Raising a lower bound a few operators at a time: 8 electrons in 6 orbitals of hydrazine with its N2–H6 bond stretched to 1.35 Å

Hydrazine (H₄N₂, SMILES NN, with its heavy atoms numbered from the left), with its N2–H6 bond stretched from 1.02 to 1.35 Å. Bond lengths in Å: N1–N2 1.43. We keep 8 electrons in 6 atom-centred combinations of RHF/6-31G* orbitals, and freeze the other 10. They are 1 = sp(N1→N2), 2 = sp(N2→N1), 3 = sp(N2→H6), 4 = s(H6), 5 = sp(N2), 6 = sp(N1).

Let a_p and b_p remove an up and a down electron from orbital p, and E_pq = a_p†a_q + b_p†b_q. Then H = Σ h_pq E_pq + ½ Σ (pq|rs) (E_pq E_rs − δ_qr E_ps) is defined by these rounded integrals, with h_pq = h_qp and (pq|rs) = (qp|rs) = (rs|pq). Any others are set to zero. That can drop small repulsion integrals, apart from their mean field, which we add to h. With that and the rounding, this H is only a model of the active space. Energies are in millihartree.
h11 = −3746, h22 = −4155, h33 = −3927, h44 = −2527, h55 = −3760, h66 = −3294, h12 = −435, h13 = −12, h14 = −20, h15 = −46, h16 = −205, h23 = −109, h24 = −57, h25 = −193, h26 = 16, h34 = −175, h35 = −108, h36 = 64, h45 = −75, h46 = −10, h56 = 3
(11|11) = 899, (11|22) = 528, (11|33) = 394, (11|44) = 242, (11|55) = 374, (11|66) = 654, (22|22) = 908, (22|33) = 718, (22|44) = 338, (22|55) = 651, (22|66) = 379, (33|33) = 843, (33|44) = 426, (33|55) = 638, (33|66) = 305, (44|44) = 731, (44|55) = 327, (44|66) = 203, (55|55) = 753, (55|66) = 297, (66|66) = 737
(12|12) = 16, (15|15) = 5, (16|16) = 59, (23|23) = 67, (25|25) = 59, (34|34) = 11, (35|35) = 60
(11|12) = 14, (11|13) = −18, (11|14) = −5, (11|15) = −27, (11|16) = 36, (11|23) = 16, (11|24) = 10, (11|25) = 32, (11|34) = −7, (11|35) = −16, (11|36) = −6, (22|12) = 16, (22|16) = 29, (22|23) = 20, (22|24) = 11, (22|25) = 42, (22|26) = −26, (22|34) = −28, (22|35) = −9, (22|45) = 10, (33|12) = −8, (33|13) = 10, (33|15) = 11, (33|16) = 16, (33|23) = 27, (33|25) = −6, (33|26) = −24, (33|34) = −12, (33|35) = 44, (33|36) = 13, (33|45) = 5, (44|13) = 8, (44|23) = 15, (44|24) = −10, (44|25) = −13, (44|26) = −12, (44|34) = 10, (44|35) = 31, (44|45) = −14, (44|46) = −7, (55|12) = −9, (55|13) = 8, (55|15) = 18, (55|16) = 21, (55|23) = −26, (55|24) = 9, (55|25) = 27, (55|26) = −18, (55|34) = −21, (55|35) = 23, (55|36) = 9, (55|45) = 14, (66|12) = −9, (66|13) = −16, (66|14) = −5, (66|15) = −18, (66|16) = 29, (66|24) = 9, (66|25) = 22, (66|26) = 14, (66|34) = −5, (66|35) = −15, (66|56) = −5
(12|16) = 5, (12|23) = 5, (12|25) = 6, (12|35) = −5, (13|16) = −5, (13|25) = −5, (15|23) = −5, (16|23) = −10, (16|35) = −5, (23|24) = −6, (23|26) = −5, (23|35) = 7, (23|45) = −5, (24|35) = −5, (25|34) = −5, (25|35) = −10, (34|35) = 5

E₀ is the lowest energy of this finite-basis H for 8 electrons with total spin 0. ⟨H⟩ is linear in the moments γ_pq = ⟨E_pq⟩ and Γ(pq|rs) = ⟨E_pq E_rs⟩ − δ_qr γ_ps, the spin-free one- and two-electron reduced density matrices (RDMs). As H is real, we can take the state to be real, with γ_pq = γ_qp and Γ(pq|rs) = Γ(rs|pq) = Γ(qp|sr). Minimizing ⟨H⟩ over all values of the moments that meet a chosen set of necessary conditions is a semidefinite program, and gives a lower bound (the variational 2-RDM method, or bootstrap).

Our operators are the excitations E_pq, the triplet excitations M_pq = √6 b_p†a_q, the singlet pairs S_pq = b_q a_p + b_p a_q, the triplet pairs T_pq = √6 a_q a_p, the hole pairs S† and T†, and c_p = √2 a_p and c†. The square roots only clear fractions. Averaging a state over all directions of its spin leaves γ and Γ unchanged, so we always do so, for trial states too. Then γ and Γ determine the averages of our operators' products. Normal ordering gives
⟨S_pq†S_rs⟩ = Γ(pr|qs) + Γ(ps|qr)
⟨T_pq†T_rs⟩ = Γ(pr|qs) − Γ(ps|qr)
For holes, add 2δ_pq w_rs + 2δ_rs w_pq − δ_ps w_rq − δ_rq w_ps to each Γ(pq|rs), where w = δ − γ.

The N-representability conditions that we impose are:
- Sum rules, two for the number of electrons and one for the total spin: Σ γ_pp = 8, Σ_r Γ(pq|rr) = 7γ_pq and Σ_r Γ(pr|rq) = −2γ_pq.
- Box bounds: 0 ≤ γ_pp ≤ 2, 0 ≤ Γ(pp|qq) ≤ 4, and any other γ is within ±1 and Γ within ±2.
- ⟨A†A⟩ ≥ 0 for each single operator A above.
- The square O†O has ⟨O†O⟩ ≥ 0 for every real combination O of the operators in a chosen basis, so that their moment matrix ⟨A†B⟩ is positive semidefinite. It has a block for each type of operator, and the constant 1 counts as type E. Complete blocks give the P (S, T), Q (S†, T†) and G (E, M) conditions.

This H is small enough to diagonalize, so we do that first. To make a trial state, we take the main kets of the exact lowest state, and optimize and round their amplitudes. This trial state, which we don't normalize, gives an upper bound. In its kets, pq creates the singlet pair a_p†b_q† + a_q†b_p†, and pp creates a_p†b_p†.
ψ = 50|12 34 55 66⟩ + 41|22 34 55 66⟩ + 40|12 33 55 66⟩ + 39|11 34 55 66⟩ + 35|11 33 55 66⟩ + 30|12 44 55 66⟩ + 30|22 33 55 66⟩ + 29|22 44 55 66⟩ + 21|11 44 55 66⟩ + 11|11 33 46 55⟩ + 10|12 33 46 55⟩ − 7|11 36 44 55⟩ − 7|12 36 44 55⟩ − 6|14 33 55 66⟩ + 6|22 33 46 55⟩ − 5|22 36 44 55⟩ − 4|24 33 55 66⟩ + 3|13 44 55 66⟩ − 3|14 22 55 66⟩ − 2|11 22 34 55⟩ − 2|11 22 34 66⟩ − 2|12 33 44 66⟩ − 2|12 33 45 66⟩ + 2|14 23 55 66⟩ − 2|22 33 44 66⟩ − 2|22 33 45 66⟩ + 2|23 44 55 66⟩ − |11 22 33 66⟩ − |11 22 44 55⟩ + |11 23 46 55⟩ + |11 24 55 66⟩ − |11 26 44 55⟩ − |11 33 45 66⟩ − |11 35 44 66⟩ + |12 33 44 55⟩ − |12 35 44 66⟩ − |13 22 55 66⟩ + |14 22 36 55⟩ − |15 22 34 66⟩ − |16 22 33 55⟩
Its energy is U ≈ −17434.222, and its correlation energy, counted from the determinant of its most occupied natural orbitals, is 56. The orbitals hold 0.99, 1.01, 1.12, 0.93, 2.00 and 1.96 electrons, each rounded separately. By the gap we mean U minus the lower bound, and by a gain or loss a rise or fall of the lower bound. We also solve with complete blocks beforehand, and use that bound and E₀ to judge our progress and decide when to stop.

We start with these operators in the basis:
Complete blocks: E, M, S, T
The bound is then −17448.17.

At each step we look for single operators or small groups that would rule out the current minimizer, and shortlist them, mainly by cheap estimates that use ψ. We try each candidate by solving again, and keep the one that raises the bound most per operator. Those that we show or work through are picked afterwards: the winner, and a sample that favours large gains and violations. Choices are made before rounding, and ties or very near ties are broken arbitrarily. Gains, losses and computed bounds follow from the rounded gaps, so a very small gain or loss shows as zero. Moments, matrix entries, weights and other diagnostics are each rounded from unrounded values, so they can disagree in the last digits, or show as zero when small. Numbers are computed in floating point unless they are called proved. Proved bounds are rounded outwards, and the windows between them come from the printed numbers, as do percentages. By the minimizer we mean the optimal moments, taken near their analytic centre if they aren't unique.

The dual solution is a certificate: it writes ⟨H⟩ as the bound plus nonnegative terms, such as weighted squares. A term's slack is its value in ψ, so the slacks add up to the gap and show where the bound, or ψ, falls short. In a tight certificate, an operator's square can therefore have a large weight only if the operator nearly annihilates ψ. A certificate's split into squares isn't unique, so squares that we quote in different places can come from different splits.

Step 1. The gap is 13.95. We try 13 candidates, and show 7.
Terms with most slack, taking at most one from each block: the square of S12 − 0.67 S22 − 0.66 S11 + 0.52 S34 + … with weight 38 has 2.3; the square of E11 − 0.95 E33 − 0.69 E53 + 0.6 E66 + … with weight 55 has 2.1.
(a) The minimizer has γ11 = 1.006 (0.992 in ψ) and γ22 = 1.012 (1.006 in ψ). For A = T12† and B = T13†,
⟨A†A⟩ = 6 − 3γ11 − 3γ22 + Γ(11|22) − Γ(12|21) = 0
⟨A†B⟩ = −3γ23 + Γ(11|23) − Γ(12|31) = −0.15, ⟨B†B⟩ = 6 − 3γ11 − 3γ33 + Γ(11|33) − Γ(13|31) = 1.32
So O = A + 0.1B has ⟨O†O⟩ = −0.017, against 0.0020 in ψ.
Adding T12† and T13† gains 0.90.
(b) The minimizer has γ11 = 1.006 (0.992 in ψ) and γ22 = 1.012 (1.006 in ψ). For A = T12† and B = T23†,
⟨A†A⟩ = 6 − 3γ11 − 3γ22 + Γ(11|22) − Γ(12|21) = 0
⟨A†B⟩ = 3γ13 + Γ(12|23) − Γ(13|22) = 0.15, ⟨B†B⟩ = 6 − 3γ22 − 3γ33 + Γ(22|33) − Γ(23|32) = 1.28
So O = A − 0.1B has ⟨O†O⟩ = −0.017, against 0.0030 in ψ.
Adding T12† and T23† gains 0.75.
(c) The minimizer has Γ(35|35) = −0.07 (−0.01 in ψ; coefficient 60 in ⟨H⟩, counting every term with this moment) and Γ(55|55) = 1.962 (1.996 in ψ). For A = S55†, B = S33† and C = S34†,
⟨A†A⟩ = 4 − 4γ55 + 2Γ(55|55) = 0
⟨A†B⟩ = 2Γ(35|35) = −0.131, ⟨B†B⟩ = 4 − 4γ33 + 2Γ(33|33) = 0.47
⟨A†C⟩ = 2Γ(35|45) = 0.11, ⟨B†C⟩ = −2γ34 + 2Γ(33|34) = −0.77, ⟨C†C⟩ = 2 − γ33 − γ44 + Γ(33|44) + Γ(34|43) = 1.24
So O = A + 0.8B + 0.4C has ⟨O†O⟩ = −0.12, against 0.009 in ψ.
Adding S33†, S34† and S55† gains 1.52.
Gains from other candidates: S22†, S33† and S55† → 2.75; T12†, T13† and T34† → 1.28; T12† and T14† → 0.44; T12† and T24† → 0.45.
We keep S22†, S33† and S55†.

Step 2. The gap is 11.20. We try 25 candidates, and show 11.
(a) The minimizer has Γ(66|66) = 1.88 (1.92 in ψ). For A = S66† and B = S22†,
⟨A†A⟩ = 4 − 4γ66 + 2Γ(66|66) = 0
⟨A†B⟩ = 2Γ(26|26) = −0.11, ⟨B†B⟩ = 4 − 4γ22 + 2Γ(22|22) = 0.77
So O = A + 0.1B has ⟨O†O⟩ = −0.014, against 0.0042 in ψ.
Adding S66† gains 0.81.
(b) The minimizer has Γ(23|23) = −0.04 (0.00 in ψ; coefficient 67 in ⟨H⟩). For A = S33†, B = S22†, C = S12† and D = S34†,
⟨A†A⟩ = 4 − 4γ33 + 2Γ(33|33) = 0.475
⟨A†B⟩ = 2Γ(23|23) = −0.070, ⟨B†B⟩ = 4 − 4γ22 + 2Γ(22|22) = 0.775
⟨A†C⟩ = 2Γ(13|23) = −0.003, ⟨B†C⟩ = −2γ12 + 2Γ(12|22) = −0.964, ⟨C†C⟩ = 2 − γ11 − γ22 + Γ(11|22) + Γ(12|21) = 1.20
⟨A†D⟩ = −2γ34 + 2Γ(33|34) = −0.769, ⟨B†D⟩ = 2Γ(23|24) = −0.009, ⟨C†D⟩ = Γ(13|24) + Γ(14|23) = 0.078, ⟨D†D⟩ = 2 − γ33 − γ44 + Γ(33|44) + Γ(34|43) = 1.24
So O = A + 0.9B + 0.7C + 0.6D has ⟨O†O⟩ = −0.075, against 0.032 in ψ.
Adding S12† and S34† gains 1.18, and separately they gain 0.77 and 0.34.
(c) The minimizer has γ11 = 1.004 (0.992 in ψ) and γ22 = 1.010 (1.006 in ψ). For A = T12† and B = T26†,
⟨A†A⟩ = 6 − 3γ11 − 3γ22 + Γ(11|22) − Γ(12|21) = 0.001
⟨A†B⟩ = 3γ16 + Γ(12|26) − Γ(16|22) = 0.043, ⟨B†B⟩ = 6 − 3γ22 − 3γ66 + Γ(22|66) − Γ(26|62) = 0.10
So O = A − 0.4B has ⟨O†O⟩ = −0.017, against 0.0021 in ψ.
Adding T12† and T26† gains 0.91.
Gains from other candidates: S12† → 0.77; S12†, S34† and S66† → 1.97; S13† → 0.19; S14† → 0.19; S24† → 0.12; S34† → 0.34; S35† → 0.02; S36† → 0.04.
We keep S66†, which puts a singlet pair into sp(N1). Since S66† puts an electron into the nearly full sp(N1), it nearly annihilates ψ, and its square averages to only 0.0017 there. The new certificate has S66† in the square of S66† + 0.09 S22† + 0.04 S55† + …, with weight 81.

Step 3. The gap is 10.39. We try 23 candidates, and show 11.
Terms with most slack: the square of E11 − 0.89 E33 − 0.64 E23 − 0.66 + … with weight 65 has 1.7; the square of M22 + 0.96 M11 + 0.34 M52 + 0.31 M61 + … with weight 32 has 1.1; the square of S55† + 0.4 S66† + 0.16 S22† + 0.12 S33† with weight 82 has 1.0.
(a) The minimizer has Γ(25|25) = −0.044 (−0.015 in ψ; coefficient 59 in ⟨H⟩). For A = S22†, B = S55† and C = S12†,
⟨A†A⟩ = 4 − 4γ22 + 2Γ(22|22) = 0.783
⟨A†B⟩ = 2Γ(25|25) = −0.088, ⟨B†B⟩ = 4 − 4γ55 + 2Γ(55|55) = 0.017
⟨A†C⟩ = −2γ12 + 2Γ(12|22) = −0.967, ⟨B†C⟩ = 2Γ(15|25) = 0.076, ⟨C†C⟩ = 2 − γ11 − γ22 + Γ(11|22) + Γ(12|21) = 1.199
So O = A + B + 0.7C has ⟨O†O⟩ = −0.036, against 0.026 in ψ.
Adding S12† gains 0.68.
(b) The minimizer has Γ(16|16) = −0.05 (−0.02 in ψ; coefficient 59 in ⟨H⟩) and Γ(66|66) = 1.887 (1.916 in ψ). For A = S66†, B = S11†, C = S12† and D = S34†,
⟨A†A⟩ = 4 − 4γ66 + 2Γ(66|66) = 0.006
⟨A†B⟩ = 2Γ(16|16) = −0.101, ⟨B†B⟩ = 4 − 4γ11 + 2Γ(11|11) = 0.784
⟨A†C⟩ = 2Γ(16|26) = 0.080, ⟨B†C⟩ = −2γ12 + 2Γ(11|12) = −0.970, ⟨C†C⟩ = 2 − γ11 − γ22 + Γ(11|22) + Γ(12|21) = 1.20
⟨A†D⟩ = 2Γ(36|46) = −0.04, ⟨B†D⟩ = 2Γ(13|14) = −0.01, ⟨C†D⟩ = Γ(13|24) + Γ(14|23) = 0.08, ⟨D†D⟩ = 2 − γ33 − γ44 + Γ(33|44) + Γ(34|43) = 1.24
So O = A + 0.8B + 0.6C + 0.004D has ⟨O†O⟩ = −0.057, against 0.0056 in ψ.
Adding S11†, S12† and S34† gains 2.18, and separately they gain 0.67, 0.68 and 0.37.
Gains from other candidates: S11† → 0.67; S12† and S34† → 1.16; S13† → 0.22; S15† → 0.02; S16† → 0.29; S24† → 0.14; S34† → 0.37; T12† and T13† → 0.40; T12† and T26† → 0.59.
We keep S11†, S12† and S34†. The operator S34† + 1.1 S33† puts an electron into the bonding combination of s(H6) and sp(N2→H6), φ4 + 1.1φ3 (where φ_p is orbital p), which already holds 1.94 electrons. So its square averages to only 0.14 in ψ, against 1.2 for S34† alone. The new certificate has S34† in the square of S55† + 0.98 S33† + 0.54 S34† + 0.34 S22† + …, with weight 13.

Step 4. The gap is 8.21. We try 20 candidates, and show 9.
(a) The minimizer has Γ(23|25) = −0.016 (0.000 in ψ; coefficient 0 in ⟨H⟩) and Γ(13|15) = −0.013 (0.000 in ψ; coefficient 0 in ⟨H⟩). For A = S35†, B = S12†, C = S22† and D = S11†,
⟨A†A⟩ = 2 − γ33 − γ55 + Γ(33|55) + Γ(35|53) = 0.003
⟨A†B⟩ = Γ(13|25) + Γ(15|23) = 0.0248, ⟨B†B⟩ = 2 − γ11 − γ22 + Γ(11|22) + Γ(12|21) = 1.193
⟨A†C⟩ = 2Γ(23|25) = −0.0313, ⟨B†C⟩ = −2γ12 + 2Γ(12|22) = −0.969, ⟨C†C⟩ = 4 − 4γ22 + 2Γ(22|22) = 0.802
⟨A†D⟩ = 2Γ(13|15) = −0.026, ⟨B†D⟩ = −2γ12 + 2Γ(11|12) = −0.969, ⟨C†D⟩ = 2Γ(12|12) = 0.776, ⟨D†D⟩ = 4 − 4γ11 + 2Γ(11|11) = 0.797
So O = A + 0.8B + 0.6C + 0.46D has ⟨O†O⟩ = −0.013, against 0.0089 in ψ.
Adding S35† gains 0.56.
(b) The minimizer has Γ(13|24) = 0.033 (0.002 in ψ; coefficient 0 in ⟨H⟩) and γ44 = 0.937 (0.928 in ψ). For A = T34†, B = T12† and C = T36†,
⟨A†A⟩ = 6 − 3γ33 − 3γ44 + Γ(33|44) − Γ(34|43) = 0
⟨A†B⟩ = Γ(13|24) − Γ(14|23) = 0.015, ⟨B†B⟩ = 6 − 3γ11 − 3γ22 + Γ(11|22) − Γ(12|21) = 0.014
⟨A†C⟩ = −3γ46 + Γ(33|46) − Γ(34|63) = 0.004, ⟨B†C⟩ = Γ(13|26) − Γ(16|23) = −0.007, ⟨C†C⟩ = 6 − 3γ33 − 3γ66 + Γ(33|66) − Γ(36|63) = 0.01
So O = A − 0.7B − 0.5C has ⟨O†O⟩ = −0.021, against 0.0068 in ψ.
Adding T12†, T34† and T36† gains 0.47.
Gains from other candidates: S13† → 0.17; S15† → 0.37; S23† → 0.26; S25† → 0.51; S44† → 0.23; S56† → 0.13; T12† and T34† → 0.31.
We keep S35†, which puts a singlet pair into sp(N2→H6) and sp(N2). Since S35† puts an electron into the nearly full sp(N2), it nearly annihilates ψ, and its square averages to only 0.0009 there. The new certificate has S35† in the square of S35† + 0.92 S55† + 0.79 S33† + 0.44 S34† + …, with weight 35, and its cross terms with S35† supply −31 of the coefficient −150 of γ45 in ⟨H⟩.

Step 5. The gap is 7.65. We try 18 candidates, and show 8.
Slack in each block or other part of the certificate, leaving out any that rounds to zero: single operators 0.1, E 4.4, M 1.9, S 0.3, S† 1.0.
Terms with most slack: the square of E11 + 0.54 E66 − 0.47 E33 − 1.34 + … with weight 175 has 1.4; the square of S55† + 0.76 S35† + 0.55 S33† + 0.52 S12† + … with weight 50 has 0.8.
(a) The minimizer has Γ(13|53) = −0.015 (−0.001 in ψ; coefficient 0 in ⟨H⟩). For A = S15†, B = S33† and C = S34†,
⟨A†A⟩ = 2 − γ11 − γ55 + Γ(11|55) + Γ(15|51) = 0.004
⟨A†B⟩ = 2Γ(13|53) = −0.029, ⟨B†B⟩ = 4 − 4γ33 + 2Γ(33|33) = 0.475
⟨A†C⟩ = Γ(13|54) + Γ(14|53) = 0.023, ⟨B†C⟩ = −2γ34 + 2Γ(33|34) = −0.765, ⟨C†C⟩ = 2 − γ33 − γ44 + Γ(33|44) + Γ(34|43) = 1.243
So O = A + 0.9B + 0.5C has ⟨O†O⟩ = −0.018, against 0.0089 in ψ.
Adding S15† gains 0.29.
(b) The minimizer has Γ(35|45) = 0.036 (0.022 in ψ; coefficient 0 in ⟨H⟩) and Γ(55|55) = 1.987 (1.996 in ψ). For A = S33†, B = S55†, C = S34† and D = S23†,
⟨A†A⟩ = 4 − 4γ33 + 2Γ(33|33) = 0.475
⟨A†B⟩ = 2Γ(35|35) = −0.0391, ⟨B†B⟩ = 4 − 4γ55 + 2Γ(55|55) = 0.010
⟨A†C⟩ = −2γ34 + 2Γ(33|34) = −0.7646, ⟨B†C⟩ = 2Γ(35|45) = 0.0710, ⟨C†C⟩ = 2 − γ33 − γ44 + Γ(33|44) + Γ(34|43) = 1.243
⟨A†D⟩ = −2γ23 + 2Γ(23|33) = −0.068, ⟨B†D⟩ = 2Γ(25|35) = 0.041, ⟨C†D⟩ = −γ24 + Γ(23|34) + Γ(24|33) = 0.037, ⟨D†D⟩ = 2 − γ22 − γ33 + Γ(22|33) + Γ(23|32) = 0.38
So O = A − B + 0.7C + 0.2D has ⟨O†O⟩ = −0.016, against 0.017 in ψ.
Adding S23† gains 0.31.
Gains from other candidates: S13† → 0.19; S16† → 0.22; S44† → 0.18; S46† → 0.02; T12† and T34† → 0.33; T12†, T34† and T36† → 0.47.
We keep S23†, which puts a singlet pair into sp(N2→N1) and sp(N2→H6).

In tables, O combines the new operators, and perhaps some already in the basis, so that its square has a negative average at the minimizer.

Step 6. The gap is 7.34. We try 17 candidates, and show 9.
The off-diagonal moments that lower the minimizer's energy most, relative to ψ, are γ36 = −0.201 (−0.186 in ψ; coefficient 128 in ⟨H⟩), γ23 = 0.074 (0.066 in ψ; coefficient −218 in ⟨H⟩) and γ16 = 0.0149 (0.0115 in ψ; coefficient −410 in ⟨H⟩).
add | O | ⟨O†O⟩ | in ψ | gain
S15† | S15† + 0.8 S33† + 0.44 S34† | −0.012 | 0.0077 | 0.21
S16† | S16† − 0.9 S33† + 0.8 S55† − 0.6 S34† | −0.012 | 0.015 | 0.11
S25† | S25† + 0.7 S33† + 0.4 S34† | −0.014 | 0.0070 | 0.31
S26† | S26† + 0.6 S55† − 0.4 S23† | −0.0048 | 0.011 | 0.13
S36† | S36† − S55† − 0.7 S22† − 0.5 S12† + 0.2 S34† | −0.010 | 0.0069 | 0.08
S44† | S44† + 0.8 S34† + 0.7 S11† + 0.5 S12† | −0.021 | 0.016 | 0.14
S56† | S55† − 0.9 S56† + 0.1 S22† − 0.1 S23† + 0.1 S33† | −0.0021 | 0.011 | 0.01
T12†, T26† | T12† − 0.4 T26† | −0.0059 | 0.0021 | 0.27
T12†, T34† | T34† − 0.6 T12† | −0.012 | 0.0061 | 0.26
We keep S25†, which puts a singlet pair into sp(N2→N1) and sp(N2).

Step 7. The gap is 7.03. We try 35 candidates, and show 9.
(a) The minimizer has Γ(13|24) = 0.027 (0.002 in ψ; coefficient 0 in ⟨H⟩) and γ11 = 1.001 (0.992 in ψ). For A = T12†, B = T34† and C = T26†,
⟨A†A⟩ = 6 − 3γ11 − 3γ22 + Γ(11|22) − Γ(12|21) = 0.013
⟨A†B⟩ = Γ(13|24) − Γ(14|23) = 0.012, ⟨B†B⟩ = 6 − 3γ33 − 3γ44 + Γ(33|44) − Γ(34|43) = 0
⟨A†C⟩ = 3γ16 + Γ(12|26) − Γ(16|22) = 0.042, ⟨B†C⟩ = Γ(23|64) − Γ(24|63) = 0.013, ⟨C†C⟩ = 6 − 3γ22 − 3γ66 + Γ(22|66) − Γ(26|62) = 0.09
So O = A − 0.8B − 0.3C has ⟨O†O⟩ = −0.017, against 0.0054 in ψ.
Adding T12†, T26† and T34† gains 0.57.
(b) The minimizer has Γ(22|66) = 1.963 (1.976 in ψ) and γ36 = −0.202 (−0.186 in ψ; coefficient 128 in ⟨H⟩). For A = S26†, B = S33†, C = S34† and D = S23†,
⟨A†A⟩ = 2 − γ22 − γ66 + Γ(22|66) + Γ(26|62) = 0.0374
⟨A†B⟩ = 2Γ(23|63) = −0.0030, ⟨B†B⟩ = 4 − 4γ33 + 2Γ(33|33) = 0.4775
⟨A†C⟩ = Γ(23|64) + Γ(24|63) = −0.0031, ⟨B†C⟩ = −2γ34 + 2Γ(33|34) = −0.7642, ⟨C†C⟩ = 2 − γ33 − γ44 + Γ(33|44) + Γ(34|43) = 1.244
⟨A†D⟩ = −γ36 + Γ(22|36) + Γ(23|62) = 0.1161, ⟨B†D⟩ = −2γ23 + 2Γ(23|33) = −0.0626, ⟨C†D⟩ = −γ24 + Γ(23|34) + Γ(24|33) = 0.037, ⟨D†D⟩ = 2 − γ22 − γ33 + Γ(22|33) + Γ(23|32) = 0.375
So O = A − 0.8B − 0.5C − 0.4D has ⟨O†O⟩ = −0.0076, against 0.0060 in ψ.
Adding S26† gains 0.11.
Gains from other candidates: S16† → 0.14; S24† → 0.08; S44† → 0.14; T12† and T26† → 0.29; T25† and T56† → 0.04; T34† and T36† → 0.02; T45† and T56† → 0.04.
We keep T12†, T26† and T34†.

Step 8. The gap is 6.46. We try 26 candidates, and show 8.
add | O | ⟨O†O⟩ | in ψ | gain
S13† | S66† + 0.4 S23† + 0.33 S13† + 0.06 S11† | −0.0024 | 0.0039 | 0.14
S15† | S55† + 0.8 S15† − 0.1 S23† + 0.06 S11† − 0.06 S34† | −0.0039 | 0.0051 | 0.15
S44† | S44† + 0.8 S34† + 0.7 S11† + 0.54 S12† | −0.021 | 0.010 | 0.13
S56† | S56† − 0.7 S33† − 0.4 S34† | −0.012 | 0.0047 | 0.12
T14† | T34† − 0.04 T14† | −0.0013 | 0.0026 | 0.06
T16† | T12† + 0.6 T16† | −0.0019 | 0.0023 | 0.04
T25† | T34† − 0.3 T12† + 0.3 T25† | −0.00056 | 0.0045 | 0.00
T36† | T34† − T36† − 0.7 T12† | −0.013 | 0.0068 | 0.16
We keep T36†, which puts a triplet pair into sp(N2→H6) and sp(N1).

Step 9. The gap is 6.30. We try 26 candidates, and show 9.
add | O | ⟨O†O⟩ | in ψ | gain
S14† | S55† + 0.7 S66† − 0.3 S14† + 0.3 S23† + 0.14 S22† + 0.1 S33† | −0.0044 | 0.011 | 0.15
S15† | S55† + 0.8 S15† − 0.1 S23† + 0.06 S11† − 0.06 S34† | −0.0043 | 0.0051 | 0.16
S16† | S16† − S33† + 0.8 S55† − 0.63 S34† | −0.0086 | 0.015 | 0.12
S24† | S66† + 0.2 S23† + 0.14 S24† + 0.07 S11† + 0.03 S34† | −0.0010 | 0.0037 | 0.10
S44† | S44† + 0.8 S34† + 0.7 S11† + 0.6 S12† | −0.024 | 0.0090 | 0.15
S56† | S56† − 0.7 S33† − 0.4 S34† | −0.011 | 0.0047 | 0.12
T23† | T34† + 0.5 T26† − 0.18 T23† | −0.0034 | 0.0046 | 0.03
T24† | T34† + 0.4 T26† + 0.13 T24† | −0.0045 | 0.0023 | 0.12
T25†, T35†, T46† | T35† + 0.9 T46† − 0.7 T25† | −0.0070 | 0.0035 | 0.09
We keep S15†, which puts a singlet pair into sp(N1→N2) and sp(N2).

Step 10. The gap is 6.14. We try 25 candidates, and show 6.
add | O | ⟨O†O⟩ | in ψ | gain
S13† | S66† + 0.4 S13† + 0.4 S23† + 0.3 S11† + 0.2 S12† | −0.0028 | 0.0041 | 0.16
S14† | S66† + 0.65 S33† + 0.4 S34† + 0.3 S23† − 0.2 S14† + 0.1 S22† | −0.0020 | 0.0074 | 0.11
S44† | S44† + 0.8 S34† + 0.7 S11† + 0.6 S12† | −0.024 | 0.0090 | 0.15
S56† | S56† − 0.7 S33† − 0.4 S34† | −0.013 | 0.0047 | 0.12
T23† | T34† + 0.5 T26† − 0.18 T23† | −0.0035 | 0.0046 | 0.03
T24† | T34† + 0.3 T26† + 0.1 T24† | −0.0039 | 0.0018 | 0.12
We keep S13†, which puts a singlet pair into sp(N1→N2) and sp(N2→H6). The operator S13† + S23† puts an electron into the bonding combination of sp(N1→N2) and sp(N2→N1), φ1 + φ2, which already holds 1.97 electrons. So its square averages to only 0.027 in ψ, against 0.48 for S13† alone. The new certificate has S13† in the square of S35† + 0.64 S33† + 0.62 S12† + 0.49 S23† + 0.35 S13† + …, with weight 32, and its cross terms with S13† supply 14 of the coefficient 32 of Γ(11|23) in ⟨H⟩.

Step 11. The gap is 5.98. We try 23 candidates, and show 10.
(a) The minimizer has γ44 = 0.934 (0.928 in ψ) and γ23 = 0.074 (0.066 in ψ; coefficient −218 in ⟨H⟩). For A = T34†, B = T26† and C = T24†,
⟨A†A⟩ = 6 − 3γ33 − 3γ44 + Γ(33|44) − Γ(34|43) = 0.0015
⟨A†B⟩ = Γ(23|64) − Γ(24|63) = 0.0114, ⟨B†B⟩ = 6 − 3γ22 − 3γ66 + Γ(22|66) − Γ(26|62) = 0.089
⟨A†C⟩ = −3γ23 + Γ(23|44) − Γ(24|43) = −0.076, ⟨B†C⟩ = −3γ46 + Γ(22|46) − Γ(24|62) = −0.352, ⟨C†C⟩ = 6 − 3γ22 − 3γ44 + Γ(22|44) − Γ(24|42) = 1.60
So O = A + 0.4B + 0.13C has ⟨O†O⟩ = −0.0045, against 0.0023 in ψ.
Adding T24† gains 0.11.
(b) The minimizer has γ44 = 0.934 (0.928 in ψ) and Γ(14|14) = −0.010 (0.000 in ψ; coefficient 0 in ⟨H⟩). For A = S44†, B = S34†, C = S11† and D = S12†,
⟨A†A⟩ = 4 − 4γ44 + 2Γ(44|44) = 0.807
⟨A†B⟩ = −2γ34 + 2Γ(34|44) = −1.0030, ⟨B†B⟩ = 2 − γ33 − γ44 + Γ(33|44) + Γ(34|43) = 1.245
⟨A†C⟩ = 2Γ(14|14) = −0.0190, ⟨B†C⟩ = 2Γ(13|14) = −0.006, ⟨C†C⟩ = 4 − 4γ11 + 2Γ(11|11) = 0.805
⟨A†D⟩ = 2Γ(14|24) = −0.013, ⟨B†D⟩ = Γ(13|24) + Γ(14|23) = 0.027, ⟨C†D⟩ = −2γ12 + 2Γ(11|12) = −0.973, ⟨D†D⟩ = 2 − γ11 − γ22 + Γ(11|22) + Γ(12|21) = 1.191
So O = A + 0.8B + 0.7C + 0.6D has ⟨O†O⟩ = −0.018, against 0.0090 in ψ.
Adding S44† gains 0.13.
Gains from other candidates: S24† → 0.08; S26† → 0.05; S36† → 0.08; S45† → 0.04; S56† → 0.12; T14† → 0.10; T16† → 0.04; T16†, T24† and T25† → 0.16.
We keep S44†, which puts a singlet pair into s(H6). The operator S44† + 1.1 S34† puts an electron into the bonding combination of s(H6) and sp(N2→H6), φ4 + 1.1φ3, which already holds 1.94 electrons. So its square averages to only 0.11 in ψ, against 0.83 for S44† alone. The new certificate has S44† in the square of S34† + 0.91 S44† + 0.45 S33† + 0.33 S15† + …, with weight 20, and its cross terms with S44† supply −74 of the coefficient −350 of γ34 in ⟨H⟩.

Step 12. The gap is 5.85. We try 21 candidates, and show 8.
add | O | ⟨O†O⟩ | in ψ | gain
S56† | S56† − 0.6 S33† − 0.33 S34† | −0.0065 | 0.0046 | 0.11
S16† | S16† − 0.6 S44† − 0.5 S34† − 0.2 S13† | −0.0059 | 0.0020 | 0.11
S24† | S55† − 0.8 S66† + 0.7 S15† − 0.4 S23† − 0.23 S24† + 0.1 S44† | −0.0029 | 0.011 | 0.11
T15† | T12† − 0.4 T26† + 0.3 T15† | −0.00039 | 0.0029 | 0.01
T16† | T34† + 0.9 T12† + 0.7 T16† | −0.0084 | 0.0040 | 0.06
T16†, T35†, T46† | T12† − 0.7 T35† + 0.6 T16† − 0.6 T46† | −0.012 | 0.0028 | 0.13
T24† | T34† + 0.4 T26† + 0.13 T24† | −0.0044 | 0.0023 | 0.10
T35† | T12† − 0.6 T35† − 0.4 T26† | −0.0019 | 0.0026 | 0.02
We keep S56†, which puts a singlet pair into sp(N2) and sp(N1).

Step 13. The gap is 5.74. We try 20 candidates, and show 8.
Terms with most slack: the square of E11 + 0.62 E66 − 0.35 E12 − 1.98 + … with weight 351 has 1.0; the square of S55† + 0.39 S25† + 0.31 S15† + 0.25 S35† + … with weight 124 has 0.5.
add | O | ⟨O†O⟩ | in ψ | gain
S16† | S16† − 0.6 S44† − 0.5 S34† − 0.2 S13† | −0.0073 | 0.0020 | 0.13
S24† | S55† − 0.8 S66† + 0.6 S15† − 0.3 S23† − 0.2 S24† + 0.1 S44† | −0.0031 | 0.0057 | 0.10
S26† | S26† − 0.8 S33† − 0.45 S34† − 0.4 S23† | −0.0067 | 0.0070 | 0.08
T13† | T26† + 0.8 T34† + 0.3 T13† | −0.0065 | 0.0053 | 0.07
T14† | T34† + 0.3 T26† − 0.1 T14† | −0.0031 | 0.0029 | 0.09
T24† | T34† + 0.4 T26† + 0.13 T24† | −0.0042 | 0.0023 | 0.10
T35† | T12† − 0.6 T35† − 0.4 T26† | −0.0022 | 0.0026 | 0.02
T46† | T12† − 0.7 T46† + 0.5 T36† − 0.4 T26† | −0.0018 | 0.0029 | 0.02
We keep S16†, which puts a singlet pair into sp(N1→N2) and sp(N1). To see why S16† and S13† go together, note that S16†|12 33 46 55⟩ = S13†|12 34 55 66⟩. These kets have amplitudes 10 and 50 in ψ, so they cancel in S16† − 0.2 S13†. Its square averages to 0.00080 in ψ, against 0.017 for S16† alone. The new certificate has S16† in the square of S16† − 0.28 S13† + 0.17 S35† − 0.14 S23† + …, with weight 75, and its cross terms with S16† supply 42 of the coefficient 128 of γ36 in ⟨H⟩.

With 19 operators added, the bound is −17439.83 and the gap is 5.61. We stop here, because little is left to gain in this way.

Gains from completing one block: S† → 0.45; T† → 0.72.
Completing every block, which gives all of P, Q and G, would leave a gap of 4.56. Adding the T1 and T2 conditions as well, ⟨O†O + OO†⟩ ≥ 0 for every cubic O, would leave 2.343.

Call an orbital full if it holds over 1.5 electrons in ψ, empty if under 0.5, and otherwise half-full. This is what the bound loses when a whole class of operators is taken out of the basis, leaving aside the constant and any linear operators:
block | takes electrons from | puts them into | operators | loss
E | half-full | half-full | 16 | 81.3
E | full | half-full | 8 | 3.86
E | half-full | full | 8 | 3.63
E | full | full | 4 | 5.94
M | half-full | half-full | 16 | 5.01
M | full | half-full | 8 | 0.83
M | half-full | full | 8 | 1.38
M | full | full | 4 | 0.18
S | half-full, half-full | – | 10 | 0.55
S | full, half-full | – | 8 | 0.20
S | full, full | – | 3 | 0.21
S† | – | half-full, half-full | 8 | 6.37
S† | – | full, half-full | 4 | 1.28
S† | – | full, full | 3 | 4.00
T | half-full, half-full | – | 6 | 0.00
T | full, half-full | – | 8 | 0.00
T | full, full | – | 1 | 0.00
T† | – | half-full, half-full | 2 | 0.63
T† | – | full, half-full | 2 | 0.51

The sum-of-squares certificate for the conditions that we chose, rounded to rational numbers and verified in exact arithmetic, proves E₀ ≥ −17439.84. These are some of its main squares:
weight | operator | slack
393 | E11 + 0.58 E66 + 0.43 E21 − 1.95 + … | 0.9
249 | E44 + 0.45 E34 − 0.33 E43 − 0.81 + … | 0.5
104 | E22 + 0.44 E32 + 0.43 E12 − 0.89 + … | 0.5
86 | M22 + 0.54 M33 + 0.48 M66 + 0.45 M44 + … | 0.2
49 | M11 − 0.64 M12 + 0.59 M21 + 0.43 M44 + … | 0.2
28 | M33 + 0.7 M43 − 0.63 M34 + 0.37 M66 + … | 0.1
The operator E44 − 0.9 E43 takes an electron from the antibonding combination of s(H6) and sp(N2→H6), φ4 − 0.9φ3, which holds only 0.11 electrons. So its square averages to only 0.20 in ψ, against 1.2 for E44 alone.

With the trial state, we have proved −17439.84 ≤ E₀ ≤ −17434.22, a window of 5.62, or 10% of ψ's correlation energy. Our earlier diagonalization gave E₀ ≈ −17436.53, so the lower bound is off by 3.31 and the upper by 2.31.